Bosons with density-assisted hopping on the diamond lattice at filling 1

Each site of the infinite diamond lattice holds any number of bosons, n = b†b. A site has 4 neighbours.
H = −Σ_⟨ij⟩ K_ij + Σ u_i, with K_ij = b_i†b_j + 0.05b_i†(n_i + n_j)b_j + h.c. and u = 2n(n − 1).
Bound e, the lowest energy per site at mean density ⟨n⟩ = 1.

Bounds and percentage ranges are rounded outwards (lower ends down, upper ends up). Gaps and other percentages come from the printed numbers.

Anderson's bound writes H as a sum of overlapping cluster Hamiltonians h, each at least its lowest level. A chemical potential handles the density: replacing u by v = u + 1.2n shifts e by 1.2. Each h conserves N = Σ n, so small N can be diagonalized (levels at or near the minimum are rounded down, to certified floors). For the tail of large N, h is bounded by a sum of one-site floors, since K_ij ≤ κ_i + κ_j with κ = 0.95n + 0.1n².
A bond has h = −K₁₂ + ¼(v₁ + v₂). On |1, 1⟩, |2, 0⟩ (symmetrized) it is [0.6, −2.1; −2.1, 1.6]. For N = 0…4 the lowest levels are 0, −0.7, −1.0588, −1.035, −0.625. For whole n the floor is 0.4n² − 1.15n ≥ 0.7n − 2.1 on each end, so h ≥ 0.7N − 4.2, which is at least −0.7 from N = 5 on. So e ≥ −1.2 + 2 × (−1.0588) ≥ −3.318.

For the star of bonds around a site, let h be 0.57u + 0.72n at the centre, plus the mean of 0.43u + 1.14n − 2K over its 4 neighbours. For N = 0…8 the lowest levels are 0, −0.521, −0.841, −1.038, −1.1331, −1.1334, −1.041, −0.858, −0.583, and none is below −0.219 from there to N = 11. For whole n the floor is 0.94n² − 2.32n ≥ 0.6n − 2.08 on the centre and 0.165n² − 0.405n ≥ 0.6n − 1.53 on each of 4 tips, so h ≥ 0.6N − 8.2, which is at least −1 from N = 12 on. The stars add up to H with u replaced by u + 1.86n, so e ≥ −1.86 − 1.1334 ≥ −2.994.

Trial states bound e from above. The best Gutzwiller product of one-site states that was found has probabilities P(0), P(1), … ≈ 0.274, 0.489, 0.202, 0.032, 0.003, <0.001, … with |⟨b⟩| = 0.97. From its unrounded amplitudes, on-site energy 1.2578 and hopping −4.0617 give e ≤ −2.803. Products of clusters of 2 sites, holding 1/4 of the bonds, give −2.812. Those of 4 sites, holding 3/8 of the bonds, give −2.817.

In the table, a cluster's bonds first have equal weights within a class, each with its share of its ends. Then each u, n and bond gets its own weight. The chemical potential is optimized for every entry. Sectors up to the listed N are certified one by one, on symmetric states, which hold the lowest level by Perron–Frobenius. A double star is a bond and every bond that touches it. Gaps from the reweighted bounds to −2.817 are relative to T = 4.05, the size of the hopping energy in the cluster product.
clusters | sites | N ≤ | states in the largest sector | e ≥ (equal) | e ≥ (reweighted) | gap | seconds
bonds | 2 | 24 | 13 | −3.318 | −3.318 | 12% | 0.06
stars | 5 | 13 | 194 | −2.997 | −2.994 | 4.4% | 0.2
hexagons | 6 | 15 | 1353 | −2.996 | −2.996 | 4.4% | 0.4
double stars | 8 | 19 | 20449 | −2.948 | −2.935 | 2.9% | 5

Once averaged over the lattice's symmetries, a state has the same ⟨n⟩, ⟨u⟩ and ⟨K⟩ throughout each class, and reweighting exploits that. The optimum of the equally weighted double stars has these uncertified averages:
part | averages | its best share of the class's u or K
α: 2 sites of degree 4 | ⟨n⟩ = 1.00, ⟨u⟩ = 1.148 | 0.69
β: 6 sites of degree 1 | ⟨n⟩ = 1.00, ⟨u⟩ = 1.068 | 0.31
1 bond α–α | ⟨K⟩ = 1.97 | 0.30
6 bonds α–β | ⟨K⟩ = 2.04 | 0.70
After reweighting, ⟨u⟩ = 1.130 on sites and ⟨K⟩ = 2.03 on bonds. Leaving the weights of n, of u or of the bonds unoptimized gives −2.935, −2.943 or −2.946. With all weights free, also making equivalent sites agree on every P(n) up to n = 4 adds nothing visible. At the reweighted optimum (−2.935) the 8-site cluster has N = 8, and P(n) ≈ 0.255, 0.517, 0.203, 0.024, 0.001, <0.001, … on a site of degree 4, against 0.271, 0.494, 0.202, 0.031, 0.002, <0.001, … in the cluster product. Thus −2.935 ≤ e ≤ −2.817, and the Gutzwiller bound is too high by 0.34% to 3.3% of T.

With the hopping scaled by s, using reweighted stars:
s | e ≥ | Gutzwiller e ≤ | its largest |⟨b⟩|
1/4 | −0.250 | −0.112 | 0.71
1/2 | −1.036 | −0.870 | 0.91
3/4 | −1.989 | −1.806 | 0.95
5/4 | −4.023 | −3.831 | 0.98
As e is concave in s, the true hopping energy at s = 1 is at least (−4.023 + 2.817)/0.25 = −4.824 and at most (−2.817 + 1.036)/0.5 = −3.562.